A particle in a wavy disc with the harmonics 1, 3 and 6

A hard wall follows (0.8ρ cos t, ρ sin t), with ρ = 1 + 0.15 cos t + 0.15 cos 3t + 0.02 cos 6t. Bound the lowest eigenvalue λ of the continuum −∇² inside.

Bounds, including those on the sums u and v, are rounded outwards (lower ones down, upper ones up). Percentages come from the printed bounds.

The area is 0.81816π, so Faber–Krahn gives λ ≥ 7.068. In polar coordinates, these two sums solve −∇²ψ = k²ψ exactly, for k = 2.74 and 2.79:

u = J₀(2.74r) + 0.51 J₁(2.74r) cos θ − 0.37 J₂(2.74r) cos 2θ + 0.89 J₃(2.74r) cos 3θ − 0.43 J₄(2.74r) cos 4θ + 0.74 J₅(2.74r) cos 5θ − 2.4 J₆(2.74r) cos 6θ
v = J₀(2.79r) + 0.54 J₁(2.79r) cos θ − 0.33 J₂(2.79r) cos 2θ + 0.8 J₃(2.79r) cos 3θ − 0.36 J₄(2.79r) cos 4θ + 0.68 J₅(2.79r) cos 5θ − 2.1 J₆(2.79r) cos 6θ

Along the part of the wall that symmetry doesn't repeat, with each term rounded to three decimals and left out if that gives zero:

t | r, θ | u on the wall | v on the wall
0° | 1.056, 0.0° | −0.222 + 0.193 − 0.179 + 0.258 − 0.051 + 0.027 − 0.023 = 0.003 | −0.241 + 0.194 − 0.160 + 0.240 − 0.045 + 0.027 − 0.022 = −0.007
15° | 1.019, 18.5° | −0.182 + 0.199 − 0.141 + 0.137 − 0.012 − 0.001 + 0.007 = 0.007 | −0.203 + 0.202 − 0.127 + 0.127 − 0.011 − 0.001 + 0.006 = −0.007
30° | 0.948, 35.8° | −0.096 + 0.195 − 0.053 − 0.063 + 0.029 − 0.017 + 0.010 = 0.005 | −0.118 + 0.200 − 0.048 − 0.059 + 0.026 − 0.017 + 0.010 = −0.006
45° | 0.906, 51.3° | −0.039 + 0.160 + 0.036 − 0.170 + 0.028 − 0.003 − 0.006 = 0.006 | −0.061 + 0.165 + 0.033 − 0.159 + 0.025 − 0.003 − 0.006 = −0.006
60° | 0.901, 65.2° | −0.033 + 0.108 + 0.106 − 0.181 + 0.005 + 0.011 − 0.008 = 0.008 | −0.056 + 0.112 + 0.096 − 0.169 + 0.004 + 0.011 − 0.008 = −0.010
75° | 0.921, 77.9° | −0.061 + 0.052 + 0.152 − 0.117 − 0.022 + 0.013 + 0.003 = 0.020 | −0.083 + 0.054 + 0.137 − 0.109 − 0.019 + 0.013 + 0.003 = −0.004
90° | 0.980, 90.0° | −0.136 + 0.173 − 0.040 + 0.015 = 0.012 | −0.157 + 0.156 − 0.036 + 0.015 = −0.022
105° | 1.054, 102.1° | −0.220 − 0.041 + 0.163 + 0.152 − 0.034 − 0.024 + 0.007 = 0.003 | −0.240 − 0.041 + 0.146 + 0.141 − 0.030 − 0.023 + 0.006 = −0.041
120° | 1.045, 114.8° | −0.210 − 0.083 + 0.115 + 0.244 + 0.008 − 0.022 − 0.018 = 0.034 | −0.230 − 0.084 + 0.104 + 0.226 + 0.007 − 0.021 − 0.018 = −0.016
135° | 0.906, 128.7° | −0.039 − 0.160 + 0.036 + 0.170 + 0.028 + 0.003 − 0.006 = 0.032 | −0.061 − 0.165 + 0.033 + 0.159 + 0.025 + 0.003 − 0.006 = −0.012
150° | 0.726, 144.2° | 0.230 − 0.239 − 0.041 + 0.034 + 0.012 + 0.005 + 0.002 = 0.003 | 0.209 − 0.252 − 0.037 + 0.032 + 0.010 + 0.005 + 0.002 = −0.031
165° | 0.610, 161.5° | 0.414 − 0.279 − 0.081 − 0.041 − 0.002 = 0.011 | 0.396 − 0.296 − 0.074 − 0.039 − 0.002 = −0.015
180° | 0.576, 180.0° | 0.468 − 0.289 − 0.093 − 0.062 − 0.006 − 0.002 − 0.001 = 0.015 | 0.451 − 0.308 − 0.085 − 0.059 − 0.005 − 0.002 − 0.001 = −0.009

A fine grid with a bound on the second derivative proves u ≥ 0.0024 and v ≤ −0.0035 on the whole wall. As v(0) = 1, a nodal domain of v lies inside, so λ ≤ 2.79² = 7.7841. If u were negative somewhere inside, that nodal domain would have the level 2.74², and so by Faber–Krahn an area of at least 0.7703π. For r ≤ 0.25, |Jₘ(x)| ≤ (x/2)ᵐ/m! gives u ≥ J₀(0.685) − 0.203 > 0. The remaining area 0.75566π is too small. So u is positive, and by Barta λ ≥ 2.74² = 7.5076. Linear programs for the coefficients, which must leave a margin for the gaps in the grid, give:

highest order | lower | upper | gap/upper | time
0 | 5.0 | 17.5 | 71% | 90 ms
1 | 5.10 | 9.30 | 45% | 0.2 s
2 | 5.48 | 9.25 | 41% | 0.2 s
4 | 7.50 | 7.79 | 3.7% | 0.3 s
7 | 7.57 | 7.70 | 1.7% | 0.6 s
11 | 7.619 | 7.648 | 0.38% | 0.9 s
17 | 7.628 | 7.639 | 0.14% | 1.3 s

The best lower bound, 7.628, beats Faber–Krahn by 7.9%.